Raising a lower bound a few operators at a time: 6 electrons in 6 orbitals of MnCl(CH₂)

MnCl(CH₂), bent to 120°. Its heavy atoms lie in the xy plane. We keep 6 electrons in 6 localized ROHF/def2-SVP orbitals of the quintet, and freeze the other 44. Filled in the mean field: 1 = dx²−y²(Mn). Half filled: 2 = d(Mn), 3 = dz²(Mn), 4 = d′(Mn), 5 = p(C). Empty: 6 = dxy(Mn).

Let a_p and b_p remove an up and a down electron from orbital p, and E_pq = a_p†a_q + b_p†b_q. Then H = Σ h_pq E_pq + ½ Σ (pq|rs) (E_pq E_rs − δ_qr E_ps) is defined by these rounded integrals, with h_pq = h_qp and (pq|rs) = (qp|rs) = (rs|pq). Any others are set to zero. That can drop small repulsion integrals, apart from their mean field, which we add to h. With that and the rounding, this H is only a model of the active space. Energies are in millihartree.
h11 = −3802, h22 = −3922, h33 = −3852, h44 = −3913, h55 = −1806, h66 = −3538, h13 = 53, h15 = −266, h16 = 151, h35 = 52, h36 = 74, h56 = −345
(11|11) = 790, (11|22) = 761, (11|33) = 734, (11|44) = 759, (11|55) = 303, (11|66) = 712, (22|22) = 859, (22|33) = 792, (22|44) = 792, (22|55) = 297, (22|66) = 716, (33|33) = 825, (33|44) = 797, (33|55) = 289, (33|66) = 692, (44|44) = 857, (44|55) = 292, (44|66) = 714, (55|55) = 465, (55|66) = 306, (66|66) = 701
(12|12) = 31, (13|13) = 33, (14|14) = 31, (15|15) = 21, (16|16) = 18, (23|23) = 25, (24|24) = 33, (26|26) = 28, (34|34) = 22, (36|36) = 32, (46|46) = 30, (56|56) = 29
(11|13) = −13, (11|15) = 76, (11|16) = −37, (11|35) = −11, (11|36) = −22, (11|56) = 69, (22|13) = −16, (22|15) = 73, (22|16) = −37, (22|35) = −9, (22|56) = 70, (33|13) = −13, (33|15) = 70, (33|16) = −33, (33|35) = −11, (33|36) = −21, (33|56) = 69, (44|13) = −11, (44|15) = 74, (44|16) = −34, (44|35) = −13, (44|36) = −34, (44|56) = 74, (55|15) = −32, (55|56) = −43, (66|13) = −9, (66|15) = 63, (66|16) = −34, (66|35) = −10, (66|36) = −21, (66|56) = 66
(12|34) = 7, (12|46) = 14, (13|24) = −15, (13|35) = 6, (14|23) = 10, (14|26) = −13, (15|56) = 20, (23|26) = −10, (34|46) = 7

E₀ is the lowest energy of this finite-basis H for N↑ = 5 up and N↓ = 1 down electrons. Write u_p = a_p†a_p and d_p = b_p†b_p for the occupations. ⟨H⟩ is linear in the moments, the expectation values of normal-ordered products, which make up the reduced density matrices (RDMs). As H is real, we can take the state to be real, so that a product and its adjoint have the same moment. Minimizing ⟨H⟩ over all values of the moments that meet a chosen set of necessary conditions is a semidefinite program, and gives a lower bound (the variational 2-RDM method, or bootstrap).

The N-representability conditions that we impose are:
- Sum rules: ⟨(N↑ − 5)X⟩ = ⟨(N↓ − 1)X⟩ = 0, where X is 1, a_p†a_q or b_p†b_q.
- Box bounds: a product of occupations has a moment between 0 and 1, and any other moment is within ±0.5.
- ⟨A†A⟩ ≥ 0 for each single operator A that is a product of one or two creators or annihilators.
- The square O†O has ⟨O†O⟩ ≥ 0 for every real combination O of the operators in a chosen basis, so that their moment matrix ⟨A†B⟩ is positive semidefinite. It has a block for each way of changing N↑ and N↓: a†a (with b†b and 1), a†b, b†a, aa, ba, bb, a†a†, a†b†, b†b†, a, b, a† and b†. Complete blocks give the P (pair), Q (hole pair) and G (particle–hole) conditions.

This H is small enough to diagonalize, so we do that first. To make a trial state, we take the main kets of the exact lowest state, and optimize and round their amplitudes. This trial state, which we don't normalize, gives an upper bound. In its kets, pq creates the singlet pair a_p†b_q† + a_q†b_p†, pp creates a_p†b_p†, and a lone p creates a_p†.
ψ = 100|15 2 3 4 6⟩ + 59|16 2 3 4 5⟩ − 35|11 2 3 4 6⟩ + 35|55 1 2 3 4⟩ − 23|11 2 3 4 5⟩ − 20|36 1 2 4 5⟩ + 18|12 3 4 5 6⟩ + 18|46 1 2 3 5⟩ + 8|55 2 3 4 6⟩ + 6|66 2 3 4 5⟩ − 5|66 1 2 3 4⟩
Its energy is U ≈ −12225.790. The orbitals hold 1.11, 1.00, 1.00, 1.00, 1.00 and 0.89 electrons. By the gap we mean U minus the lower bound, and by a gain or loss a rise or fall of the lower bound. We also solve with complete blocks beforehand, and use that bound and E₀ to judge our progress and decide when to stop.

We start with the operators that come nearest to annihilating ψ, those whose ⟨A†A⟩ in ψ is under 0.1 times its average over all states with this number and spin:
Block a†b: all but a1†b1, a1†b5, a2†b2, a3†b3, a4†b4, a5†b1, a5†b5, a6†b1, a6†b5 and a6†b6
Block ba: b2a2, b3a3, b4a4, b6a6
Block a†b†: a1†b1†, a2†b2†, a3†b3†, a4†b4†
The bound is then −13851.

At each step we look for single operators or small groups that would rule out the current minimizer, and shortlist them, mainly by cheap estimates that use ψ. We try each candidate by solving again, and keep the one that raises the bound most per operator. Those that we show or work through are picked afterwards: the winner, and a sample that favours large gains and violations. Choices are made before rounding, and ties or very near ties are broken arbitrarily. Gains, losses and computed bounds follow from the rounded gaps, so a very small gain or loss shows as zero. Moments, matrix entries, weights and other diagnostics are each rounded from unrounded values, so they can disagree in the last digits, or show as zero when small. Numbers are computed in floating point unless they are called proved. Proved bounds are rounded outwards, and the windows between them come from the printed numbers. By the minimizer we mean the optimal moments, taken near their analytic centre if they aren't unique.

The dual solution is a certificate: it writes ⟨H⟩ as the bound plus nonnegative terms, such as weighted squares. A term's slack is its value in ψ, so the slacks add up to the gap and show where the bound, or ψ, falls short. In a tight certificate, an operator's square can therefore have a large weight only if the operator nearly annihilates ψ. A certificate's split into squares isn't unique, so squares that we quote in different places can come from different splits. In tables, O combines the new operators, and perhaps some already in the basis, so that its square has a negative average at the minimizer.

Step 1. The gap is 1625. We try 31 candidates, and show 7.
Terms with most slack, taking at most one from each block: 218(0.5 − ⟨u5b5†b6⟩) has 99; 142(0.5 + ⟨d1a1†a5⟩) has 63.
The off-diagonal moments that lower the minimizer's energy most, relative to ψ, are ⟨u4a5†a6⟩ = −0.5 (0.28 in ψ; coefficient 148 in ⟨H⟩, counting every term with this moment), ⟨u2a5†a6⟩ = −0.5 (0.28 in ψ; coefficient 140 in ⟨H⟩), ⟨d1a5†a6⟩ = −0.5 (0.05 in ψ; coefficient 138 in ⟨H⟩) and ⟨u4a1†a5⟩ = −0.5 (0.00 in ψ; coefficient 148 in ⟨H⟩).
add | O | ⟨O†O⟩ | in ψ | gain
a1†b1, a5†b1, a5†b5, a6†b1 | a5†b1 − 0.9 a1†b1 − 0.9 a6†b1 + 0.7 a5†b5 | −4.4 | 0.08 | 377
a2†b2 | a2†b2 + a3†b6 | −1.0 | 0.02 | 20
a5†b1 | a5†b1 − a5†b3 | −1.7 | 0.08 | 48
a6†b1 | a1†b6 − a6†b1 | −1.0 | 0.02 | 46
a6†b5 | a3†b5 − a6†b5 | −1.0 | 0.08 | 50
b1a1 | b1a1 + b6a6 | −1.0 | 0.10 | 18
a1†b5†, a5†b1†, a5†b5†, a6†b5† | a1†b5† − a5†b5† + a6†b5† + 0.7 a5†b1† | −5.5 | 0.09 | 319
We keep a1†b1, a5†b1, a5†b5 and a6†b1. The operator a5†b5 + 2.6 a5†b1 takes an electron from the combination of orbitals φ5 + 2.6φ1 (where φ_p is orbital p), which holds only 0.05 down electrons. So its square averages to only 0.0054 in ψ, against 0.66 for a5†b5 alone. The new certificate has a5†b5 in the square of a5†b1 + 0.4 a5†b5 − 0.26 a1†b1 − 0.24 a1†b6 + …, with weight 203, and its cross terms with a5†b5 supply all of the coefficient 42 of ⟨a1†b5†b1a5⟩ in ⟨H⟩.

Step 2. The gap is 1248. We try 29 candidates, and show 6.
Slack in each block or other part of the certificate, leaving out any that rounds to zero: box bounds 1205, single operators 41, a†b 2.
The minimizer has ⟨a1†b1†b5a5⟩ = −0.5 (−0.02 in ψ; coefficient 42 in ⟨H⟩), ⟨u1⟩ = 0.97, ⟨u5⟩ = 0.15, ⟨d1⟩ = 0.22, ⟨d5⟩ = 0.77, ⟨u1d1⟩ = 0.20 and ⟨u5d5⟩ = 0.00. For O = a1†b1† + 0.9 a5†b5†,
⟨O†O⟩ = [1 − ⟨u1⟩ − ⟨d1⟩ + ⟨u1d1⟩] + 0.81[1 − ⟨u5⟩ − ⟨d5⟩ + ⟨u5d5⟩] + 1.8⟨a1†b1†b5a5⟩ = 0.01 + 0.06 − 0.90 = −0.83, against 0.040 in ψ.
Adding a5†b5† would constrain ⟨a1†b1†b5a5⟩, whose box-bound term has slack 20. It gains 20.
Other candidates:
add | O | ⟨O†O⟩ | in ψ | gain
a1†b5 | a1†b1 − a1†b5 | −1.5 | 0.01 | 81
a6†b5 | a5†b6 − a6†b5 | −1.0 | 0.06 | 156
a6†b6 | a5†b6 − a6†b6 | −1.0 | 0.02 | 94
b5a5 | b5a5 + b6a6 | −1.0 | 0.07 | 29
a3†b1† | a3†b1† − a3†b3† | −1.0 | 0.03 | 4
We keep a6†b5, which moves an electron from p(C) to dxy(Mn) and flips its spin. To see why a6†b5 and a5†b5 go together, note that a6†b5|55 1 2 3 4⟩ = −a5†b5|15 2 3 4 6⟩. These kets have amplitudes 35 and 100 in ψ, so they cancel in a6†b5 + 0.35 a5†b5. Its square averages to 0 in ψ, against 0.081 for a6†b5 alone. The new certificate has a6†b5 in the square of a6†b5 + 0.28 a5†b5 − 0.07 a5†b6 − 0.05 a3†b5 + …, with weight 392, and its cross terms with a6†b5 supply all of the coefficient 58 of ⟨a5†b5†b6a6⟩ in ⟨H⟩.

Step 3. The gap is 1092. We try 25 candidates, and show 8.
Terms with most slack: 212(0.5 − ⟨u5b5†b6⟩) has 96; 58(0.5 + ⟨a5†b6†b5a6⟩) has 37.
(a) The minimizer has ⟨d6a1†a6⟩ = 0.5 (0.01 in ψ; coefficient −68 in ⟨H⟩), ⟨d6⟩ = 0.01, ⟨u1d6⟩ = 0.00 and ⟨u6d6⟩ = 0.01. For O = a1†b6 + a6†b6,
⟨O†O⟩ = [⟨d6⟩ − ⟨u1d6⟩] + [⟨d6⟩ − ⟨u6d6⟩] − 2⟨d6a1†a6⟩ = 0.01 + 0.00 − 1.00 = −0.99, against 0.01 in ψ.
Adding a6†b6 would constrain ⟨a5†b6†b5a6⟩, ⟨a1†b6†b1a6⟩, ⟨d6a1†a6⟩ and ⟨u6b5†b6⟩, whose box-bound terms have slack 37 + 17 + 15 + 3 = 72. It gains 80.
(b) The minimizer has ⟨b1†b5⟩ = 0.25 (−0.27 in ψ; coefficient −532 in ⟨H⟩), ⟨d1⟩ = 0.15, ⟨d5⟩ = 0.84, ⟨u1d1⟩ = 0.14, ⟨u1d5⟩ = 0.84 and ⟨u1b1†b5⟩ = −0.31. For O = a1†b1 − a1†b5,
⟨O†O⟩ = [⟨d1⟩ − ⟨u1d1⟩] + [⟨d5⟩ − ⟨u1d5⟩] − 2[⟨b1†b5⟩ − ⟨u1b1†b5⟩] = 0.01 + 0.00 − 1.12 = −1.11, against 0.01 in ψ.
Adding a1†b5 would constrain ⟨a1†b1†b5a5⟩, ⟨a1†b6†b5a5⟩, ⟨d5a1†a6⟩, ⟨d5a1†a3⟩ and ⟨d5a1†a5⟩, whose box-bound terms have slack 20 + 20 + 18 + 10 + 2 = 70. It gains 107.
(c) The minimizer has ⟨u5b3†b5⟩ = −0.5 (0.00 in ψ; coefficient 0 in ⟨H⟩), ⟨u5b3†b6⟩ = 0.5 (0.00 in ψ; coefficient 0 in ⟨H⟩), ⟨u5b5†b6⟩ = 0.5 (0.05 in ψ; coefficient −86 in ⟨H⟩), ⟨u5d3⟩ = 0, ⟨u5d5⟩ = 0.07 and ⟨u5d6⟩ = 0.00. For O = b3a5 + b5a5 − b6a5,
⟨O†O⟩ = ⟨u5d3⟩ + ⟨u5d5⟩ + ⟨u5d6⟩ + 2⟨u5b3†b5⟩ − 2⟨u5b3†b6⟩ − 2⟨u5b5†b6⟩ = 0.00 + 0.07 + 0.00 − 1.00 − 1.00 − 1.00 = −2.93, against 0.05 in ψ.
Adding b3a5, b5a5 and b6a5 would constrain ⟨u5b5†b6⟩ and ⟨u5b3†b5⟩, whose box-bound terms have slack 96 + 6 = 102. They gain 112, and separately they gain 0, 0 and 1.
Gains from other candidates: u5, b5†b3 and b5†b6 → 80; u5 and b5†b6 → 66; b3a6 → 0; a3†b5† → 0; a3†b6† → 0.
We keep a1†b5, which moves an electron from p(C) to dx²−y²(Mn) and flips its spin.

Step 4. The gap is 985. We try 19 candidates, and show 9.
Off the diagonal, the energy is lowered most by ⟨b5†b6⟩ = 0.47 (0.01 in ψ; coefficient −690 in ⟨H⟩), ⟨b1†b6⟩ = −0.49 (−0.03 in ψ; coefficient 302 in ⟨H⟩), ⟨u4a5†a6⟩ = −0.5 (0.28 in ψ; coefficient 148 in ⟨H⟩) and ⟨u2a5†a6⟩ = −0.5 (0.28 in ψ; coefficient 140 in ⟨H⟩).
The minimizer has ⟨a1†b6†b1a6⟩ = −0.5 (−0.03 in ψ; coefficient 36 in ⟨H⟩), ⟨d1⟩ = 0.12, ⟨d6⟩ = 0.01, ⟨u1d1⟩ = 0.11 and ⟨u6d6⟩ = 0.01. For O = a1†b1 − a6†b6,
⟨O†O⟩ = [⟨d1⟩ − ⟨u1d1⟩] + [⟨d6⟩ − ⟨u6d6⟩] + 2⟨a1†b6†b1a6⟩ = 0.01 + 0.00 − 1.00 = −0.99, against less than 0.01 in ψ.
Adding a6†b6 would constrain ⟨a5†b6†b5a6⟩ and ⟨a1†b6†b1a6⟩, whose box-bound terms have slack 37 + 17 = 54. It gains 172.
Other candidates:
add | O | ⟨O†O⟩ | in ψ | gain
u5, b5†b6 | b5†b6 − 0.9 u5 | −0.80 | 0.16 | 68
a2†b2 | a2†b2 + a6†b3 | −1.0 | 0.02 | 51
a3†b3 | a3†b1 + a3†b3 | −1.0 | 0.03 | 58
b5†a5, b6†a5 | b5†a5 + 0.9 b6†a5 | −0.76 | 0.27 | 28
b6a1 | b6a1 − b6a6 | −0.49 | 0.018 | 7
b5a5, b6a5, b5a6 | b6a5 − 0.8 b5a5 + 0.5 b5a6 | −1.2 | 0.13 | 136
b3a6 | b3a6 − b6a6 | −0.49 | 0.030 | 0
a3†b5† | a3†b3† − a3†b5† | −1.0 | 0.03 | 9
We keep a6†b6, which flips the spin in dxy(Mn). The new certificate has a6†b6 in the square of a6†b6 − 0.74 a6†b5 − 0.2 a5†b5 − 0.13 a1†b1 + …, with weight 143, and its cross terms with a6†b6 supply −212 of the coefficient −690 of ⟨b5†b6⟩ in ⟨H⟩.

Step 5. The gap is 813. We try 16 candidates, and show 10.
Slack by part: box bounds 802, single operators 7, a†b 4.
The minimizer has ⟨a1†a4†a3a2⟩ = −0.5 (0.00 in ψ; coefficient 44 in ⟨H⟩) and ⟨a1†a4†a6a2⟩ = −0.5 (0.00 in ψ; coefficient 28 in ⟨H⟩). For A = a1†a4†, B = a2†a3† and C = a2†a6†,
⟨A†A⟩ = 1 − ⟨u1⟩ − ⟨u4⟩ + ⟨u1u4⟩ = 0
⟨A†B⟩ = ⟨a1†a4†a3a2⟩ = −0.5, ⟨B†B⟩ = 1 − ⟨u2⟩ − ⟨u3⟩ + ⟨u2u3⟩ = 0
⟨A†C⟩ = ⟨a1†a4†a6a2⟩ = −0.5, ⟨B†C⟩ = −⟨a3†a6⟩ + ⟨u2a3†a6⟩ = −0.5, ⟨C†C⟩ = 1 − ⟨u2⟩ − ⟨u6⟩ + ⟨u2u6⟩ = 0
So O = A + B + C has ⟨O†O⟩ = −3.0, against 0 in ψ.
Adding a1†a4†, a2†a3† and a2†a6† would constrain ⟨u2a3†a6⟩, ⟨a1†a4†a3a2⟩ and ⟨a1†a4†a6a2⟩, whose box-bound terms have slack 23 + 22 + 14 = 59. They gain 67.
Other candidates:
add | O | ⟨O†O⟩ | in ψ | gain
a2†a6, b2†b3, b2†b6 | b2†b3 − b2†b6 − 0.7 a2†a6 | −3.4 | 0.04 | 44
b2†b3, b2†b6 | b2†b3 − b2†b6 | −2.0 | 0.06 | 6
a2†b2 | a2†b2 + a6†b3 | −1.0 | 0.02 | 79
a3†b3 | a3†b3 + 0.7 a3†b5 − 0.7 a3†b6 | −1.4 | 0.03 | 93
a4†b4 | a4†b4 − a6†b3 | −1.0 | 0.02 | 75
b4b1, b3b2, b6b2 | b4b1 + b3b2 + b6b2 | −3.0 | 0 | 68
a1†a2†, a3†a4†, a4†a6† | a1†a2† − a3†a4† − a4†a6† | −3.0 | 0 | 75
a3†b1† | a3†b1† − a3†b3† | −1.0 | 0.03 | 4
a3†b6† | a3†b3† + a3†b6† | −1.0 | 0.03 | 3
We keep a3†b3, which flips the spin in dz²(Mn).

Step 6. The gap is 720. We try 12 candidates, and show 7.
Terms with most slack: 66(0.5 + ⟨a2†b4†b2a4⟩) has 32; 59(0.5 − ⟨u4a3†a6⟩) has 30.
(a) The minimizer has ⟨u2a3†a6⟩ = −0.5 (0.00 in ψ; coefficient 20 in ⟨H⟩) and ⟨a2†b6†b2a3⟩ = 0.5 (0.00 in ψ; coefficient −20 in ⟨H⟩). For A = a2†a3, B = a2†a6 and C = b2†b6,
⟨A†A⟩ = ⟨u3⟩ − ⟨u2u3⟩ = 0.00
⟨A†B⟩ = ⟨a3†a6⟩ − ⟨u2a3†a6⟩ = 0.5, ⟨B†B⟩ = ⟨u6⟩ − ⟨u2u6⟩ = 0.00
⟨A†C⟩ = ⟨a2†b6†b2a3⟩ = 0.5, ⟨B†C⟩ = ⟨a2†b6†b2a6⟩ = −0.5, ⟨C†C⟩ = ⟨d6⟩ − ⟨d2d6⟩ = 0.01
So O = A − B − C has ⟨O†O⟩ = −3.0, against 0.03 in ψ.
Adding a2†a3, a2†a6 and b2†b6 would constrain ⟨a2†b6†b2a6⟩, ⟨u2a3†a6⟩ and ⟨a2†b6†b2a3⟩, whose box-bound terms have slack 27 + 21 + 10 = 58. They gain 70.
(b) The minimizer has ⟨a3†b4†b6a4⟩ = −0.5 (0.00 in ψ; coefficient 14 in ⟨H⟩), ⟨d4⟩ = 0.00, ⟨d6⟩ = 0.01, ⟨u3d6⟩ = 0.01 and ⟨u4d4⟩ = 0.00. For O = a3†b6 − a4†b4,
⟨O†O⟩ = [⟨d6⟩ − ⟨u3d6⟩] + [⟨d4⟩ − ⟨u4d4⟩] + 2⟨a3†b4†b6a4⟩ = 0.00 + 0.00 − 1.00 = −1.00, against 0.02 in ψ.
Adding a4†b4 would constrain ⟨a1†b4†b1a4⟩, ⟨a4†b6†b4a6⟩, ⟨a3†b4†b3a4⟩, ⟨a3†b4†b6a4⟩ and ⟨a4†b3†b4a6⟩, whose box-bound terms have slack 29 + 29 + 21 + 7 + 7 = 93. It gains 96.
(c) The minimizer has ⟨a1†a2†a4a3⟩ = 0.5 (0.00 in ψ; coefficient −50 in ⟨H⟩) and ⟨a1†a2†a6a4⟩ = 0.5 (0.00 in ψ; coefficient −26 in ⟨H⟩). For A = a1†a2†, B = a3†a4† and C = a4†a6†,
⟨A†A⟩ = 1 − ⟨u1⟩ − ⟨u2⟩ + ⟨u1u2⟩ = 0
⟨A†B⟩ = ⟨a1†a2†a4a3⟩ = 0.5, ⟨B†B⟩ = 1 − ⟨u3⟩ − ⟨u4⟩ + ⟨u3u4⟩ = 0
⟨A†C⟩ = ⟨a1†a2†a6a4⟩ = 0.5, ⟨B†C⟩ = ⟨a3†a6⟩ − ⟨u4a3†a6⟩ = −0.5, ⟨C†C⟩ = 1 − ⟨u4⟩ − ⟨u6⟩ + ⟨u4u6⟩ = 0
So O = A − B − C has ⟨O†O⟩ = −3.0, against 0 in ψ.
Adding a1†a2†, a3†a4† and a4†a6† would constrain ⟨u4a3†a6⟩, ⟨a1†a2†a4a3⟩ and ⟨a1†a2†a6a4⟩, whose box-bound terms have slack 30 + 25 + 13 = 68. They gain 79.
Gains from other candidates: a2†b2 → 103; b4b1, b3b2 and b6b2 → 68; a3†a4†, a4†a5† and a4†a6† → 49; a4†a5† and a4†a6† → 5.
We keep a2†b2, which flips the spin in d(Mn).

Step 7. The gap is 617. We try 12 candidates, and show 6.
Off the diagonal, the energy is lowered most by ⟨u4a5†a6⟩ = −0.42 (0.28 in ψ; coefficient 148 in ⟨H⟩), ⟨u4a1†a5⟩ = −0.5 (0.00 in ψ; coefficient 148 in ⟨H⟩) and ⟨d4b1†b5⟩ = −0.5 (0.00 in ψ; coefficient 148 in ⟨H⟩).
The minimizer has ⟨a1†a2†a4a3⟩ = 0.5 (0.00 in ψ; coefficient −50 in ⟨H⟩) and ⟨a1†a2†a6a4⟩ = 0.5 (0.00 in ψ; coefficient −26 in ⟨H⟩). For A = a1†a2†, B = a3†a4† and C = a4†a6†,
⟨A†A⟩ = 1 − ⟨u1⟩ − ⟨u2⟩ + ⟨u1u2⟩ = 0
⟨A†B⟩ = ⟨a1†a2†a4a3⟩ = 0.5, ⟨B†B⟩ = 1 − ⟨u3⟩ − ⟨u4⟩ + ⟨u3u4⟩ = 0
⟨A†C⟩ = ⟨a1†a2†a6a4⟩ = 0.5, ⟨B†C⟩ = ⟨a3†a6⟩ − ⟨u4a3†a6⟩ = −0.5, ⟨C†C⟩ = 1 − ⟨u4⟩ − ⟨u6⟩ + ⟨u4u6⟩ = 0
So O = A − B − C has ⟨O†O⟩ = −3.0, against 0 in ψ.
Adding a1†a2†, a3†a4† and a4†a6† would constrain ⟨u4a3†a6⟩, ⟨a1†a2†a4a3⟩ and ⟨a1†a2†a6a4⟩, whose box-bound terms have slack 31 + 25 + 13 = 69. They gain 79.
Other candidates:
add | O | ⟨O†O⟩ | in ψ | gain
a4†a3, a4†a6, b4†b3 | a4†a3 + a4†a6 + b4†b3 | −3.0 | 0.02 | 70
a4†a3, a4†a6, b4†b6 | a4†a3 + a4†a6 + b4†b6 | −3.0 | 0.03 | 78
a4†b4 | a3†b6 − a4†b4 | −1.0 | 0.02 | 128
b4b1, b3b2, b6b2 | b4b1 + b3b2 + b6b2 | −3.0 | 0 | 68
a3†a4†, a4†a5†, a4†a6† | a4†a5† + a4†a6† + 0.9 a3†a4† | −3.2 | 0 | 49
We keep a4†b4, which flips the spin in d′(Mn). The new certificate has a4†b4 in the square of a4†b4 − 0.26 a2†b2 − 0.25 a1†b1 − 0.24 a6†b6 + …, with weight 126, and its cross terms with a4†b4 supply all of the coefficient 66 of ⟨a2†b4†b2a4⟩ in ⟨H⟩.

Step 8. The gap is 489. We try 12 candidates, and show 6.
Slack by part: box bounds 489.
Terms with most slack: 59(0.5 − ⟨d4b3†b6⟩) has 29; 58(0.5 − ⟨u4a3†a6⟩) has 29; 54(0.5 + ⟨a1†a6†a4a2⟩) has 27.
Gains from some candidates: a3†a1, a4†a2 and a6†a1 → 47; a4†a5 and a4†a6 → 5; b4b1, b3b2 and b6b2 → 68; b4b3 and b6b4 → 41; a3†a4† and a4†a6† → 41; a4†a5† and a4†a6† → 6.
A larger group can help where its members can't. So when progress is slow, we may also add many of a block's operators at once, and repeatedly drop those that the certificate needs least. Of the groups along the way that are small enough for one step (never over 14) and keep over 15% of the gain that the pruning starts with, we take the one that gains most per operator. Blocks that are hardly violated or lack fewer than four operators are left out. A dash means that the operators added gain too little to be worth pruning, or that pruning left no such group. In block a†a the pruning starts from only 64 of the missing operators.
block | lowest eigenvalue if complete | missing operators | gain from all | group left by pruning | its gain | per operator
a†a | −2.5 | 73 | 489 | a1†a2, a3†a2, a3†a4, a6†a2, a6†a4, b1†b2, b1†b4, b3†b2, b3†b6, d4, b4†b6 | 168 | 15
aa | −1.0 | 15 | 60 | a2a1, a4a1, a5a1, a3a2, a6a2, a4a3, a5a3, a6a4, a6a5 | 48 | 5.3
bb | −1.6 | 15 | 244 | b2b1, b4b3, b6b4 | 79 | 26
a†a† | −1.7 | 15 | 245 | a1†a2†, a1†a4†, a1†a6†, a2†a3†, a2†a4†, a2†a6†, a3†a4†, a4†a6† | 167 | 21
b†b† | −1.0 | 15 | 65 | b1†b2†, b1†b4†, b1†b5†, b2†b3†, b2†b6†, b3†b4†, b3†b5†, b4†b6†, b5†b6† | 46 | 5.1
We keep b2b1, b4b3 and b6b4.

Step 9. The gap is 410. We try 12 candidates, and show 9.
Off the diagonal, the energy is lowered most by ⟨u4a5†a6⟩ = −0.5 (0.28 in ψ; coefficient 148 in ⟨H⟩), ⟨u4a1†a5⟩ = −0.5 (0.00 in ψ; coefficient 148 in ⟨H⟩), ⟨d4b1†b5⟩ = −0.5 (0.00 in ψ; coefficient 148 in ⟨H⟩) and ⟨d4b5†b6⟩ = −0.5 (0.00 in ψ; coefficient 148 in ⟨H⟩).
add | O | ⟨O†O⟩ | in ψ | gain
a3†a1, a4†a2, a6†a1 | a3†a1 − a4†a2 + 0.9 a6†a1 | −2.6 | 0.17 | 47
a4†a3, a4†a6 | a4†a3 + a4†a6 | −0.93 | 0.043 | 29
b4b1 | b4b1 − b4b3 | −1.0 | 0 | 3
b4b1, b3b2, b6b2 | b4b1 + b3b2 + b6b2 | −3.0 | 0 | 60
b3b2 | b2b1 + b3b2 | −1.0 | 0 | 7
b6b2 | b2b1 + b6b2 | −1.0 | 0 | 4
b5b4 | b4b3 + b5b4 | −1.0 | 0 | 8
a1†a4†, a2†a3†, a2†a6† | a1†a4† + a2†a3† + a2†a6† | −3.0 | 0 | 68
a3†a4†, a4†a6† | a3†a4† + a4†a6† | −1.0 | 0 | 41
We keep a1†a4†, a2†a3† and a2†a6†. The new certificate has a1†a4† in the square of a1†a4† + 0.11 a2†a3† + 0.07 a2†a6†, with weight 203, and its cross terms with a1†a4† supply all of the coefficient 44 of ⟨a1†a4†a3a2⟩ in ⟨H⟩.

Step 10. The gap is 342. We try 17 candidates, and show 10.
Slack by part: box bounds 342.
Terms with most slack: 54(0.5 + ⟨a1†a6†a4a2⟩) has 27; 54(0.5 + ⟨b1†b6†b4b2⟩) has 27.
(a) The minimizer has ⟨d1b3†b6⟩ = 0.5 (0.00 in ψ; coefficient −44 in ⟨H⟩), ⟨d2b1†b3⟩ = 0.5 (0.00 in ψ; coefficient −32 in ⟨H⟩), ⟨d2b1†b6⟩ = 0.5 (0.00 in ψ; coefficient −74 in ⟨H⟩), ⟨d2⟩ = 0.03, ⟨d3⟩ = 0.04, ⟨d6⟩ = 0.05, ⟨d1d3⟩ = 0, ⟨d1d6⟩ = 0 and ⟨b3†b6⟩ = −0.01. For O = b1†b3 + b1†b6 − d2,
⟨O†O⟩ = [⟨d3⟩ − ⟨d1d3⟩] + [⟨d6⟩ − ⟨d1d6⟩] + ⟨d2⟩ + 2[⟨b3†b6⟩ − ⟨d1b3†b6⟩] − 2⟨d2b1†b3⟩ − 2⟨d2b1†b6⟩ = 0.04 + 0.05 + 0.03 − 1.02 − 1.00 − 1.00 = −2.90, against 0.08 in ψ.
Adding b1†b3, b1†b6 and d2 would constrain ⟨d1b3†b6⟩, ⟨d2b1†b3⟩ and ⟨d2b1†b6⟩, whose box-bound terms have slack 22 + 6 + 4 = 32. They gain 30.
(b) The minimizer has ⟨b1†b4†b3b2⟩ = −0.5 (0.00 in ψ; coefficient 44 in ⟨H⟩), ⟨b1†b4†b6b2⟩ = −0.5 (0.00 in ψ; coefficient 28 in ⟨H⟩), ⟨d2b3†b6⟩ = −0.5 (0.00 in ψ; coefficient 20 in ⟨H⟩), ⟨d1d4⟩ = 0, ⟨d2d3⟩ = 0 and ⟨d2d6⟩ = 0. For O = b4b1 + b3b2 + b6b2,
⟨O†O⟩ = ⟨d1d4⟩ + ⟨d2d3⟩ + ⟨d2d6⟩ + 2⟨b1†b4†b3b2⟩ + 2⟨b1†b4†b6b2⟩ + 2⟨d2b3†b6⟩ = 0.00 + 0.00 + 0.00 − 1.00 − 1.00 − 1.00 = −3.00, against 0 in ψ.
Adding b4b1, b3b2 and b6b2 would constrain ⟨b1†b4†b3b2⟩, ⟨b1†b4†b6b2⟩, ⟨d2b3†b6⟩, ⟨d2b1†b3⟩ and 3 more, whose box-bound terms have slack 22 + 14 + 10 + 6 + 5 = 57. They gain 60, and separately they gain 3, 7 and 4.
Gains from other candidates: b1†b2 and b4†b6 → 24; b1†b4 and b2†b6 → 24; b4b1 → 3; b5b2 → 9; b5b4 → 8; a1†a2† → 11; a4†a5† → 10; a4†a6† → 1.
We keep b4b1, b3b2 and b6b2. The new certificate has b4b1 in the square of b4b1 + 0.07 b3b2 + 0.05 b6b2 + 0.03 b6b4 + …, with weight 299, and its cross terms with b4b1 supply all of the coefficient 44 of ⟨b1†b4†b3b2⟩ in ⟨H⟩.

Step 11. The gap is 282.2. We try 13 candidates, and show 10.
Off the diagonal, the energy is lowered most by ⟨u4a5†a6⟩ = −0.5 (0.28 in ψ; coefficient 148 in ⟨H⟩), ⟨u4a1†a5⟩ = −0.5 (0.00 in ψ; coefficient 148 in ⟨H⟩) and ⟨d4b1†b5⟩ = −0.5 (0.00 in ψ; coefficient 148 in ⟨H⟩).
add | O | ⟨O†O⟩ | in ψ | gain
b1†b4, b2†b6 | b1†b4 − b2†b6 | −0.92 | 0.055 | 24.0
a5a1, a5a3, a6a5 | a6a5 − 0.9 a5a1 − 0.9 a5a3 | −2.0 | 0.52 | 20.9
b3b1, b6b1, b4b2 | b3b1 − b6b1 − b4b2 | −3.0 | 0 | 52.0
b5b2 | b2b1 − b5b2 | −1.0 | 0 | 12.0
b5b4 | b4b1 − b5b4 | −1.0 | 0 | 18.0
a1†a2† | a1†a2† + a2†a3† | −1.0 | 0 | 10.7
a3†a4† | a1†a4† − a3†a4† | −1.0 | 0 | 2.0
a3†a4†, a4†a5† | a1†a4† − a3†a4† − a4†a5† | −3.0 | 0 | 15.0
a4†a5† | a1†a4† − a4†a5† | −1.0 | 0 | 10.0
a4†a6† | a1†a4† + a4†a6† | −0.94 | 0 | 0.9
We keep b5b4, which takes a pair from d′(Mn) and p(C). The new certificate has b5b4 in the square of b5b4 − 0.04 b4b1 + 0.011 b4b3 + …, with weight 283, and its cross terms with b5b4 supply −6.0 of the coefficient −26 of ⟨d4b3†b5⟩ in ⟨H⟩.

Step 12. The gap is 264.2. We try 13 candidates, and show 7.
add | O | ⟨O†O⟩ | in ψ | gain
b1†b2, b4†b6 | b1†b2 + b4†b6 | −0.92 | 0.055 | 24.0
b1†b4, b2†b6 | b1†b4 − b2†b6 | −0.92 | 0.055 | 24.0
a5a1, a5a3, a6a5 | a6a5 − 0.9 a5a1 − 0.9 a5a3 | −2.0 | 0.52 | 20.9
b3b1, b6b1, b4b2 | b3b1 − b6b1 − b4b2 | −3.0 | 0 | 52.0
b5b2 | b2b1 − b5b2 | −1.0 | 0 | 11.0
a1†a2† | a1†a2† + a2†a3† | −1.0 | 0 | 10.7
a4†a5† | a1†a4† − a4†a5† | −1.0 | 0 | 10.0
We keep b3b1, b6b1 and b4b2. The new certificate has b3b1 in the square of b3b1 − 0.07 b6b1 + …, with weight 322, and its cross terms with b3b1 supply all of the coefficient −44 of ⟨d1b3†b6⟩ in ⟨H⟩.

Step 13. The gap is 212.2. We try 17 candidates, and show 9.
(a) The minimizer has ⟨a1†a2†a4a3⟩ = 0.5 (0.00 in ψ; coefficient −50 in ⟨H⟩), ⟨u1⟩ = 0.95, ⟨u4⟩ = 0.97, ⟨u1u3⟩ = 0.91 and ⟨u2u4⟩ = 0.93. For O = a2†a4 − a3†a1,
⟨O†O⟩ = [⟨u4⟩ − ⟨u2u4⟩] + [⟨u1⟩ − ⟨u1u3⟩] − 2⟨a1†a2†a4a3⟩ = 0.04 + 0.04 − 1.00 = −0.92, against 0.048 in ψ.
Adding a2†a4 and a3†a1 would constrain ⟨a1†a2†a4a3⟩, whose box-bound term has slack 25. They gain 22.6.
(b) The minimizer has ⟨d3b1†b6⟩ = 0.5 (0.00 in ψ; coefficient −66 in ⟨H⟩), ⟨d1d3⟩ = 0 and ⟨d3d6⟩ = 0. For O = b3b1 + b6b3,
⟨O†O⟩ = ⟨d1d3⟩ + ⟨d3d6⟩ − 2⟨d3b1†b6⟩ = 0.00 + 0.00 − 1.00 = −1.00, against 0 in ψ.
Adding b6b3 would constrain ⟨d3b1†b6⟩ and ⟨d6b1†b3⟩, whose box-bound terms have slack 6 + 4 = 10. It gains 22.0.
(c) The minimizer has ⟨u2a1†a3⟩ = 0.5 (0.00 in ψ; coefficient −32 in ⟨H⟩). For A = a1†a2† and B = a2†a3†,
⟨A†A⟩ = 1 − ⟨u1⟩ − ⟨u2⟩ + ⟨u1u2⟩ = 0
⟨A†B⟩ = ⟨a1†a3⟩ − ⟨u2a1†a3⟩ = −0.50, ⟨B†B⟩ = 1 − ⟨u2⟩ − ⟨u3⟩ + ⟨u2u3⟩ = 0
So O = A + B has ⟨O†O⟩ = −1.0, against 0 in ψ.
Adding a1†a2† would constrain ⟨u2a1†a3⟩ and ⟨u2a1†a6⟩, whose box-bound terms have slack 7 + 4 = 11. It gains 10.7.
Gains from other candidates: a1†a2 and a4†a6 → 24.1; a5a1, a5a3 and a6a5 → 20.9; b5b2 → 11.0; a3†a4† → 2.0; a3†a4† and a4†a5† → 15.0; a4†a6† → 0.9.
We keep b6b3, which takes a pair from dz²(Mn) and dxy(Mn). The new certificate has b6b3 in the square of b6b3 + 0.04 b3b1 − 0.03 b6b1, with weight 313, and its cross terms with b6b3 supply −26 of the coefficient −66 of ⟨d3b1†b6⟩ in ⟨H⟩.

Step 14. The gap is 190.2. We try 17 candidates, and show 6.
Slack by part: box bounds 190.
Terms with most slack: 54(0.5 + ⟨a1†a6†a4a2⟩) has 27; 50(0.5 − ⟨a1†a2†a4a3⟩) has 25.
Off the diagonal, the energy is lowered most by ⟨u4a5†a6⟩ = −0.5 (0.28 in ψ; coefficient 148 in ⟨H⟩), ⟨u4a1†a5⟩ = −0.5 (0.00 in ψ; coefficient 148 in ⟨H⟩) and ⟨u2a1†a5⟩ = −0.5 (0.00 in ψ; coefficient 146 in ⟨H⟩).
add | O | ⟨O†O⟩ | in ψ | gain
a1†a2, a4†a6 | a1†a2 + a4†a6 | −0.91 | 0.063 | 24.1
a1†a4, a2†a6 | a1†a4 − a2†a6 | −0.91 | 0.063 | 24.0
a5a1, a5a3, a6a5 | a6a5 − 0.9 a5a1 − 0.9 a5a3 | −2.0 | 0.52 | 20.9
b5b2 | b2b1 − b5b2 | −1.0 | 0 | 11.0
a1†a2† | a1†a2† + a2†a3† | −1.0 | 0 | 10.7
a3†a4†, a4†a5†, a4†a6† | a4†a5† + a4†a6† + 0.8 a3†a4† | −3.1 | 0 | 40.7
We keep a3†a4†, a4†a5† and a4†a6†. The new certificate has a3†a4† in the square of a3†a4† + 0.06 a4†a6† + …, with weight 550, and its cross terms with a3†a4† supply −65 of the coefficient −82 of ⟨u4a3†a6⟩ in ⟨H⟩.

Step 15. The gap is 149.5. We try 12 candidates, and show 7.
add | O | ⟨O†O⟩ | in ψ | gain
a1†a2, a4†a6 | a1†a2 + a4†a6 | −0.94 | 0.063 | 23.3
a1†a4, a2†a6 | a1†a4 − a2†a6 | −0.94 | 0.063 | 23.3
b5b1 | b3b1 − b5b1 | −1.0 | 0 | 1.0
b5b2 | b2b1 − b5b2 | −1.0 | 0 | 11.0
b6b5 | b6b1 − b6b5 | −1.0 | 0 | 1.0
a1†a2† | a1†a2† − a3†a4† | −1.0 | 0 | 49.5
a1†a3†, a1†a6†, a2†a4† | a1†a3† − a1†a6† − a2†a4† | −3.0 | 0 | 52.0
We keep a1†a2†, which puts a pair into dx²−y²(Mn) and d(Mn).

Steps 16 to 19, showing only what we keep:
step | gap | add | O | ⟨O†O⟩ | in ψ | gain
16 | 100.0 | a1†a3†, a1†a6†, a2†a4† | a1†a3† − a1†a6† − a2†a4† | −3.0 | 0 | 52.0
17 | 48.0 | a3†a6† | a1†a3† + a3†a6† | −1.0 | 0 | 21.8
18 | 26.15 | a2†a5† | a1†a2† − a2†a5† | −1.0 | 0 | 11.06
19 | 15.09 | b5b2 | b2b1 − b5b2 | −1.0 | 0 | 11.00

With 34 operators added, the bound is −12229.88 and the gap is 4.09. We stop here to keep the program small.

Gains from completing one block: a†a → 4.00; b†a → 0.00; aa → 1.21; ba → 0.00; bb → 2.00; a†a† → 2.00; a†b† → 0.00; b†b† → 1.28.
Completing every block, which gives all of P, Q and G, would leave a gap of 0.091. Adding the T1 and T2 conditions as well, ⟨O†O + OO†⟩ ≥ 0 for every cubic O, would leave 0.091.

To see which of the first 18 choices still matter, we take each out of the final basis in turn:
operators | gain when added | loss if removed now
a1†b1, a5†b1, a5†b5, a6†b1 | 377 | 713
a6†b5 | 156 | 306
a1†b5 | 107 | 252.0
a6†b6 | 172 | 264.9
a3†b3 | 93 | 143.3
a2†b2 | 103 | 135.6
a4†b4 | 128 | 128.7
b2b1, b4b3, b6b4 | 79 | 128.0
a1†a4†, a2†a3†, a2†a6† | 68 | 91.5
b4b1, b3b2, b6b2 | 60 | 91.0
b5b4 | 18.0 | 17.00
b3b1, b6b1, b4b2 | 52.0 | 74.0
b6b3 | 22.0 | 22.00
a3†a4†, a4†a5†, a4†a6† | 40.7 | 120.5
a1†a2† | 49.5 | 80.1
a1†a3†, a1†a6†, a2†a4† | 52.0 | 73.5
a3†a6† | 21.8 | 21.55
a2†a5† | 11.06 | 11.06

The sum-of-squares certificate for the conditions that we chose, rounded to rational numbers and verified in exact arithmetic, proves E₀ ≥ −12229.88. These are some of its main squares:
weight | operator | slack
533 | a3†b5 − 0.2 a3†b6 − 0.04 a6†b5 − 0.03 a1†b5 + … | 0.001
525 | a1†b5 − 0.21 a1†b6 − 0.05 a6†b5 + 0.05 a5†b5 + … | 0.003
389 | a6†b5 + 0.28 a5†b5 − 0.27 a6†b6 − 0.08 a5†b6 + … | 0.001
379 | a5†b6 − 0.2 a1†b6 − 0.07 a5†b1 − 0.06 a5†b3 + … | 0.0003
371 | a5†b3 − 0.21 a1†b3 − 0.03 a5†b1 + … | 0.01
335 | a5†b1 + 0.29 a5†b5 − 0.25 a1†b1 − 0.03 a1†b6 + … | 0.0004
Note that a1†b5|55 2 3 4 6⟩ = −a5†b5|15 2 3 4 6⟩. These kets have amplitudes 8 and 100 in ψ, so they cancel in a1†b5 + 0.08 a5†b5. Its square averages to 0 in ψ, against 0.0042 for a1†b5 alone.
The operator a5†b5 + 2.5 a6†b5 puts an electron into the combination of orbitals φ5 + 2.5φ6, which already holds 0.96 up electrons. So its square averages to only 0.010 in ψ, against 0.66 for a5†b5 alone.
Note that a5†b6|66 1 2 3 4⟩ = a5†b1|11 2 3 4 6⟩. These kets have amplitudes −5 and −35 in ψ, so they cancel in a5†b6 − 0.14 a5†b1. Its square averages to 0.000001 in ψ, against 0.0017 for a5†b6 alone.

With the trial state, we have proved −12229.88 ≤ E₀ ≤ −12225.79, a window of 4.09. Our earlier diagonalization gave E₀ ≈ −12225.88, so the lower bound is off by 4.00 and the upper by 0.09.